Bounds on the pair-binding energy of a seven-site cluster with eight bonds in the attractive Hubbard model

The seven sites have one orbital each, and the eight bonds are 1–2–3–4–5–6, 1–4, 2–5 and 5–7. The Hamiltonian is H = −t Σ hᵢⱼ + U Σ nᵢ↑nᵢ↓, where hᵢⱼ = Σσ (c†ᵢσ cⱼσ + h.c.) hops along a bond. Here t = 1 and U = −1, so energies are in units of t.

E(N) is the lowest energy of this finite lattice model with N electrons and any spin. We bound Δ = E(8) + E(6) − 2E(7).

Bounds are rounded outwards (lower ones down, upper ones up). Differences and percentages come from the printed numbers.

The one-electron levels are ±2.6131, ±1.0824 and 0 (three times), so seven free electrons leave an open shell, with three in the three orbitals at 0. The graph is bipartite, so particle–hole symmetry gives E(8) = E(6) − 1.

energy | N = 6 | N = 7 | N = 8 | second difference
free electrons | −7.3910 | −7.3910 | −7.3910 | 0.0000
least interaction energy | −3 | −3 | −4 | −1
best determinant found (upper bounds) | −9.076 | −9.309 | −10.076 | −0.534
Lanczos vector (upper bounds) | −9.161 | −9.407 | −10.161 | −0.508

The Lanczos vectors have spins 0, 1/2 and 0. To prove Δ < 0, a lower bound on E(7) must exceed the mean of its neighbours' upper bounds, −9.661. For each N we minimize ⟨H⟩ over moments for which ⟨A†B⟩ is a positive semidefinite matrix and ⟨A†(Σnᵢ − N)⟩ = 0, averaging over the eight permutations of the sites that preserve H, and verify the dual solution in interval arithmetic. For N = 7 every multiplet has a member with total Sᶻ = ½, so that is fixed too. At odd N, operators that lead to an impossible sector are set to annihilate the state. Rung 0 draws A and B from 1, cᵢσ, nᵢ, nᵢ↑nᵢ↓, cᵢ↑cᵢ↓ and the spins Sᵢ, and each later rung adds a family, all together with adjoints, spin-rotated images and i ↔ j.

rung | added | most moments | seconds | E(6) ≥ | E(7) ≥ | E(8) ≥ | Δ ≥ | Δ ≤
0 | – | 77 | 0.2 | −10.392 | −10.392 | −11.392 | −2.970 | 1.462
1 | nᵢ↓cᵢ↑ on the 7 sites | 101 | 0.2 | −9.455 | −9.845 | −10.455 | −1.096 | 0.368
2 | c†ⱼ↓cᵢ↑cᵢ↓ on the 8 bonds | 168 | 0.3 | −9.429 | −9.772 | −10.429 | −1.044 | 0.222
3 | nᵢcⱼ↑ on the 8 bonds | 251 | 0.4 | −9.237 | −9.596 | −10.237 | −0.660 | −0.130
4 | c†ᵢσ cⱼσ′ and cᵢσ cⱼσ′ on the 8 bonds | 311 | 0.7 | −9.231 | −9.574 | −10.231 | −0.648 | −0.174
5 | c†ₖ↓cᵢ↑cᵢ↓ on the 9 pairs i, k two bonds apart | 429 | 1 | −9.211 | −9.510 | −10.211 | −0.608 | −0.302
6 | nᵢcₖ↑ on the 9 pairs i, k two bonds apart | 521 | 1.4 | −9.177 | −9.464 | −10.177 | −0.540 | −0.394
7 | Sᶻᵢcⱼ↑ + S⁻ᵢcⱼ↓ on the 8 bonds | 676 | 2.2 | −9.168 | −9.451 | −10.168 | −0.522 | −0.420
8 | the spin-½ parts of c†cc, one factor per site, on the 14 connected triples | 1187 | 11 | −9.163 | −9.411 | −10.163 | −0.512 | −0.500

Rung 3 is the first to prove Δ < 0, so no chemical potential makes N = 7 the ground state. Moving one electron between two separate copies that hold 7 each lowers their total energy by 0.500 to 0.512. Rung 7 shows that the determinants' −0.534 is too low. The last brackets on the three energies are 0.002, 0.004 and 0.002 wide, which makes that on Δ 0.012 wide, or 2.4% of the trial states' |Δ|.

Rung 8 gives these bounds when it is told less about the sector. With only the mean number fixed, it admits an equal mixture of 6 and 8 electrons, so no list of operators could prove Δ < 0.

rung 8 with | E(6) ≥ | E(7) ≥ | E(8) ≥ | Δ ≥ | Δ ≤
no condition on Sᶻ | −9.163 | −9.662 | −10.163 | −0.512 | 0.002
only ⟨Σnᵢ⟩ = N | −9.163 | −9.665 | −10.163 | −0.512 | 0.008

These are some of the last rung's uncertified moments, with the symmetry-averaged trial states' in brackets.

moment | N = 6 | N = 7 | N = 8
⟨n₁⟩ | 1.151 (1.156) | 1.000 (1.000) | 0.849 (0.844)
⟨n₂⟩ | 0.806 (0.805) | 1.000 (1.000) | 1.194 (1.196)
⟨n₅⟩ | 1.069 (1.069) | 1.000 (1.000) | 0.931 (0.930)
⟨n₆⟩ | 0.508 (0.505) | 1.000 (1.000) | 1.492 (1.495)
Σ⟨nᵢ↑nᵢ↓⟩ | 1.907 (1.906) | 2.153 (2.146) | 2.907 (2.906)

Around other electron numbers, rung 8 gives:

N | E(N) ≥ | E(N) ≤ | Δ ≥ | trial Δ | Δ ≤
3 | −6.665 | −6.664 | – | – | –
4 | −8.116 | −8.115 | 1.184 | 1.186 | 1.188
5 | −8.381 | −8.380 | −0.519 | −0.516 | −0.514
6 | −9.163 | −9.161 | 0.530 | 0.535 | 0.539
7 | −9.411 | −9.407 | −0.512 | −0.508 | −0.500
8 | −10.163 | −10.161 | 0.530 | 0.535 | 0.539
9 | −10.381 | −10.380 | −0.519 | −0.516 | −0.514
10 | −11.116 | −11.115 | 1.184 | 1.186 | 1.188
11 | −10.665 | −10.664 | – | – | –